A lower bound worked in full for NaAlH, (3e, 4o)

The model geometry is Cs, with these bond lengths in Å: Na–Al 3.00; Al–H 1.64. Angle: H–Al–Na 124°. H is the Coulomb Hamiltonian of 3 electrons in the 4 natural orbitals of a ²A′ CASSCF/cc-pVTZ solution, with 11 inner orbitals (9 a′, 2 a″) kept full.

Orbitals (Cs labels; main atomic weights; outer means beyond the valence shells):
1 (a′): σ(Al–H); H 1s 58%, Al 3p 33%
2 (a′): σ(Na–Al); Al 3p 57%, Na 3s 31%
3 (a′): σ*(Al–H); Al 3p 41%, H 1s 39%
4 (a″): outer H p

With E_pq = Σ_σ a†_pσ a_qσ, and leaving out the constant energy of the nuclei and inner orbitals, H = Σ h_pq E_pq + ½ Σ (pq|rs)(E_pq E_rs − δ_qr E_ps). The integrals below, rounded to whole millihartrees (mEh), define this finite model, whose lower bounds say nothing about the continuum. Those not related to them by permutation symmetry are zero.
h₁₁ = −1136, h₂₂ = −575, h₃₃ = −514, h₄₄ = −490, h₁₂ = 22, h₁₃ = −112, h₂₃ = 33
(11|11) = 528, (22|22) = 218, (33|33) = 518, (44|44) = 513, (11|22) = 203, (11|33) = 503, (11|44) = 491, (22|33) = 209, (22|44) = 201, (33|44) = 451
(12|12) = 8, (13|13) = 130, (14|14) = 97, (23|23) = 9, (24|24) = 3, (34|34) = 28
(11|12) = −24, (11|13) = 125, (11|23) = −25, (12|13) = −15, (12|22) = 2, (12|23) = −3, (12|33) = −24, (12|44) = −20, (13|22) = −14, (13|23) = −14, (13|33) = 141, (13|44) = 82, (14|24) = −4, (14|34) = −1, (23|33) = −24, (23|44) = −20, (24|34) = −3

Enclose its lowest doublet energy E by a trial state and a certificate short enough to check.

Energy bounds are rounded outwards (lower ones down, upper ones up), and floors on eigenvalues and the certificate's constant are rounded down. Gaps come from the printed energies.

The determinant Φ with occupations |2100⟩ has E₀ = 2h₁₁ + h₂₂ + (11|11) + 2(11|22) − (12|12) = −1921. These orthogonal functions have its spin:
E₃₁²Φ/2, with coupling to Φ (13|13) = 130, lies −2h₁₁ + 2h₃₃ − (11|11) + (33|33) − 2(11|22) + 2(22|33) + (12|12) − (23|23) = 1245 above it
E₄₁²Φ/2, with coupling to Φ (14|14) = 97, lies −2h₁₁ + 2h₄₄ − (11|11) + (44|44) − 2(11|22) + 2(22|44) + (12|12) − (24|24) = 1278 above it
On Φ and these, H − E₀ has the lower triangle [0; 130, 1245; 97, 28, 1278]. The coefficients 1, −0.1, −0.07 give E ≤ −1921 − 20.4758/1.0149 ≤ −1941.17. Full CI, which is numerically exact, gives E ≤ −1941.715, so the correlation energy E₀ − E is 20.715 mEh.

On 3 electrons, H is a sum over pairs of K = (h + h′)/2 + v, where h and h′ act on the pair's two electrons and v is their repulsion. A doublet has on average 1.5 singlet and 1.5 triplet pairs. Each costs at least K's lowest eigenvalue for its spin (the D condition). The normalized pair 11 has 2×(−1136)/2 + 528 = −608.0, and 12 has (−1136 − 575)/2 + 203 ± 8. Here are K's blocks, as rounded lower triangles, each with a floor on its eigenvalues that was proved by exact elimination.
Singlet 11, 12, 13, 22, 23, 33, 44: [−608.0; −18.4, −644.5; 97.6, −23.5, −192.0; 8.0, 18.4, −4.2, −357.0; −21.2, −73.0, −27.0, 23.3, −326.5; 130.0, −19.8, 120.2, 9.0, −10.6, 4.0; 97.0, −5.7, −1.4, 3.0, −4.2, 28.0, 23.0] ≥ −675.6
Singlet 14, 24, 34: [−225.0; −13.0, −328.5; 25.0, −6.5, −23.0] ≥ −330.2
Triplet 12, 13, 23: [−660.5; 6.5, −452.0; 67.0, 1.0, −344.5] ≥ −674.3
Triplet 14, 24, 34: [−419.0; −5.0, −334.5; 27.0, −0.5, −79.0] ≥ −421.5
So E ≥ −1.5×675.6 − 1.5×674.3 ≥ −2024.9, a gap of 402% of the correlation energy.

Holes give the Q condition. The full shell has the Fock elements F₁₁ = −1136 + 528 + 2×203 − 8 + 2×503 − 130 + 2×491 − 97 = 1551, F₂₂ = −575 + 218 + 2×203 − 8 + 2×209 − 9 + 2×201 − 3 = 849, F₃₃ = −514 + 518 + 2×503 − 130 + 2×209 − 9 + 2×451 − 28 = 2163, F₄₄ = −490 + 513 + 2×491 − 97 + 2×201 − 3 + 2×451 − 28 = 2181, F₁₂ = −70, F₁₃ = 294 and F₂₃ = −63, and the energy tr(h + F) = 4029. Its 5 holes have −F for h and the same repulsion, and form 4 singlet and 6 triplet pairs.
Singlet 11, 12, 13, 22, 23, 33, 44: [−247.5; −9.2, −389.0; 72.8, −24.3, −295.5; 8.0, 27.6, −4.2, −206.5; −21.2, −90.5, −20.5, 22.3, −535.0; 130.0, −19.8, 95.5, 9.0, −11.7, −563.5; 97.0, −5.7, −1.4, 3.0, −4.2, 28.0, −577.5] ≥ −625.6
Singlet 14, 24, 34: [−345.0; −6.5, −553.5; 7.5, −7.3, −607.0] ≥ −608.2
Triplet 12, 13, 23: [−405.0; 5.8, −555.5; 84.5, 7.5, −553.0] ≥ −591.9
Triplet 14, 24, 34: [−539.0; 1.5, −559.5; 9.5, −1.3, −663.0] ≥ −663.8
So E ≥ 4029 − 4×625.6 − 6×663.8 = −2456.2, a gap of 2484%.

Subtracting squares first does better. Let γ_pq = ⟨E_pq⟩ and Γ_pq,rs = Σ_στ ⟨a†_pσ a†_qτ a_sτ a_rσ⟩ = Γ_qp,sr = Γ_rs,pq in a real state, so that ⟨H⟩ = Σ h_pq γ_pq + ½ Σ (pr|qs) Γ_pq,rs. ‖B‖² is ⟨B†B⟩ summed over any spin components, P†_pq = a†_p↑a†_q↓ + a†_q↑a†_p↓ (one term if p = q), and σ_pq = a†_p σ a_q with Pauli's matrices.
s₁ = ‖P†₁₁ − 0.2P†₁₂ + 0.11P†₃₃ + 0.07P†₄₄‖² = 1.097 − 1.04γ₁₁ − 0.04γ₂₂ − 0.0121γ₃₃ − 0.0049γ₄₄ + 0.4γ₁₂ + 0.5Γ₁₁,₁₁ + 0.04Γ₁₂,₁₂ + 0.04Γ₁₂,₂₁ + 0.00605Γ₃₃,₃₃ + 0.00245Γ₄₄,₄₄ − 0.4Γ₁₁,₁₂ + 0.11Γ₁₁,₃₃ + 0.07Γ₁₁,₄₄ − 0.044Γ₁₂,₃₃ − 0.028Γ₁₂,₄₄ + 0.0077Γ₃₃,₄₄
s₂ = ‖σ₁₁ − 0.81σ₁₃ + 0.1σ₂₃ + 0.09σ₃₁‖² = 3.0243γ₁₁ + 1.9983γ₃₃ − 4.86γ₁₃ − 3Γ₁₁,₁₁ − 1.3284Γ₁₃,₁₃ − 0.6642Γ₁₃,₃₁ − 0.02Γ₂₃,₂₃ − 0.01Γ₂₃,₃₂ + 4.32Γ₁₁,₁₃ + 0.4374Γ₁₁,₃₃ − 0.2Γ₁₂,₁₃ − 0.4Γ₁₂,₃₁ − 0.054Γ₁₂,₃₃ + 0.324Γ₁₃,₂₃ + 0.162Γ₁₃,₃₂
s₃ = ‖P†₁₁ + 0.1P†₃₃ + 0.07P†₄₄ − 0.03P†₂₃‖² = 1.0167 − γ₁₁ − 0.0009γ₂₂ − 0.0109γ₃₃ − 0.0049γ₄₄ + 0.006γ₂₃ + 0.5Γ₁₁,₁₁ + 0.0009Γ₂₃,₂₃ + 0.0009Γ₂₃,₃₂ + 0.005Γ₃₃,₃₃ + 0.00245Γ₄₄,₄₄ − 0.06Γ₁₁,₂₃ + 0.1Γ₁₁,₃₃ + 0.07Γ₁₁,₄₄ − 0.006Γ₂₃,₃₃ − 0.0042Γ₂₃,₄₄ + 0.007Γ₃₃,₄₄
s₄ = ‖σ₁₄ − 0.07σ₄₁‖² = 0.0147γ₁₁ + 3γ₄₄ − 2.0098Γ₁₄,₁₄ − 1.0049Γ₁₄,₄₁ + 0.42Γ₁₁,₄₄
s₅ = ‖σ₁₃ − 0.1σ₃₁ + 0.04σ₂₂ + 0.03σ₃₂‖² = 0.03γ₁₁ + 0.0075γ₂₂ + 3γ₃₃ − 0.018γ₁₂ − 2.02Γ₁₃,₁₃ − 1.01Γ₁₃,₃₁ − 0.0048Γ₂₂,₂₂ − 0.0018Γ₂₃,₂₃ − 0.0009Γ₂₃,₃₂ + 0.6Γ₁₁,₃₃ − 0.144Γ₁₂,₂₃ − 0.072Γ₁₂,₃₂ − 0.18Γ₁₂,₃₃ + 0.012Γ₁₃,₂₃ + 0.006Γ₁₃,₃₂ − 0.0072Γ₂₂,₂₃
s₆ = ‖P†₂₂ + 0.14P†₁₁‖² = 1.0196 − 0.0196γ₁₁ − γ₂₂ + 0.0098Γ₁₁,₁₁ + 0.5Γ₂₂,₂₂ + 0.14Γ₁₁,₂₂

In ⟨H⟩ − 120s₁ − 56.6s₂ − 424.3s₃ − 91.1s₄ − 42s₅ − 43.5s₆, these coefficients change:
constant: −1.097×120 − 1.0167×424.3 − 1.0196×43.5 ≥ −607.38
γ₁₁: −1136 + 1.04×120 − 3.0243×56.6 + 424.3 − 0.0147×91.1 − 0.03×42 + 0.0196×43.5 ≈ −759.82
γ₂₂: −575 + 0.04×120 + 0.0009×424.3 − 0.0075×42 + 43.5 ≈ −526.63
γ₃₃: −514 + 0.0121×120 − 1.9983×56.6 + 0.0109×424.3 − 3×42 ≈ −747.03
γ₄₄: −490 + 0.0049×120 + 0.0049×424.3 − 3×91.1 ≈ −760.63
γ₁₂: 44 − 0.4×120 + 0.018×42 ≈ −3.24
γ₁₃: −224 + 4.86×56.6 ≈ 51.08
γ₂₃: 66 − 0.006×424.3 ≈ 63.45
Γ₁₁,₁₁: 264 − 0.5×120 + 3×56.6 − 0.5×424.3 − 0.0098×43.5 ≈ 161.22
Γ₁₂,₁₂: 203 − 0.04×120 = 198.2
Γ₁₂,₂₁: 8 − 0.04×120 = 3.2
Γ₁₃,₁₃: 503 + 1.3284×56.6 + 2.02×42 ≈ 663.03
Γ₁₃,₃₁: 130 + 0.6642×56.6 + 1.01×42 ≈ 210.01
Γ₁₄,₁₄: 491 + 2.0098×91.1 ≈ 674.09
Γ₁₄,₄₁: 97 + 1.0049×91.1 ≈ 188.55
Γ₂₂,₂₂: 109 + 0.0048×42 − 0.5×43.5 ≈ 87.45
Γ₂₃,₂₃: 209 + 0.02×56.6 − 0.0009×424.3 + 0.0018×42 ≈ 209.83
Γ₂₃,₃₂: 9 + 0.01×56.6 − 0.0009×424.3 + 0.0009×42 ≈ 9.22
Γ₃₃,₃₃: 259 − 0.00605×120 − 0.005×424.3 ≈ 256.15
Γ₄₄,₄₄: 256.5 − 0.00245×120 − 0.00245×424.3 ≈ 255.17
Γ₁₁,₁₂: −48 + 0.4×120 = 0
Γ₁₁,₁₃: 250 − 4.32×56.6 ≈ 5.49
Γ₁₁,₂₂: 8 − 0.14×43.5 = 1.91
Γ₁₁,₂₃: −30 + 0.06×424.3 ≈ −4.54
Γ₁₁,₃₃: 130 − 0.11×120 − 0.4374×56.6 − 0.1×424.3 − 0.6×42 ≈ 24.41
Γ₁₁,₄₄: 97 − 0.07×120 − 0.07×424.3 − 0.42×91.1 ≈ 20.64
Γ₁₂,₁₃: −50 + 0.2×56.6 = −38.68
Γ₁₂,₂₃: −6 + 0.144×42 ≈ 0.05
Γ₁₂,₃₁: −30 + 0.4×56.6 = −7.36
Γ₁₂,₃₂: −28 + 0.072×42 ≈ −24.98
Γ₁₂,₃₃: −28 + 0.044×120 + 0.054×56.6 + 0.18×42 ≈ −12.1
Γ₁₂,₄₄: −8 + 0.028×120 = −4.64
Γ₁₃,₂₃: −48 − 0.324×56.6 − 0.012×42 ≈ −66.84
Γ₁₃,₃₂: −28 − 0.162×56.6 − 0.006×42 ≈ −37.42
Γ₂₂,₂₃: 0.0072×42 ≈ 0.3
Γ₂₃,₃₃: −48 + 0.006×424.3 ≈ −45.45
Γ₂₃,₄₄: −6 + 0.0042×424.3 ≈ −4.22
Γ₃₃,₄₄: 28 − 0.0077×120 − 0.007×424.3 ≈ 24.11
Sharing each, unrounded, among its equal moments gives new integrals, and a new K.
Singlet 11, 12, 13, 22, 23, 33, 44: [−437.37; −1.15, −441.83; 21.94, −7.16, 119.62; 1.91, 1.68, −4.24, −351.73; −3.21, 0.31, −52.94, 22.65, −417.78; 24.41, −8.56, 217.46, 9.00, −9.71, −234.72; 20.64, −3.28, −1.41, 3.00, −2.98, 24.11, −250.30] ≥ −442.30
Singlet 14, 24, 34: [102.41; −24.81, −439.63; 93.77, −7.14, −274.83] ≥ −440.83
Triplet 12, 13, 23: [−448.23; 0.20, −300.41; −0.26, −15.52, −436.23] ≥ −448.24
Triplet 14, 24, 34: [−274.68; −16.81, −445.63; 95.77, −1.14, −330.83] ≥ −448.29
So E ≥ −607.38 − 1.5×442.30 − 1.5×448.29 ≥ −1943.27, a gap of 7.5%, and with the short trial state −1943.27 ≤ E ≤ −1941.17.

What each square buys, with the weights optimized afresh each time:
square | E ≥ with those up to it | E ≥ with all but it
s₁ | −2013.5 | −1966.3
s₂ | −1991.5 | −2005.8
s₃ | −1946.7 | −1965.9
s₄ | −1944.7 | −1945.5
s₅ | −1943.7 | −1944.7
s₆ | −1943.2 | −1943.7

A semidefinite program over all squares of aa, a†a† and a†a (DQG) certifies −1941.872 (a gap of 0.76%, in 0.02 s). Adding T1 and T2′, the sums of two squares of cubic operators whose three-electron terms cancel, gives −1941.716 (exact but for rounding).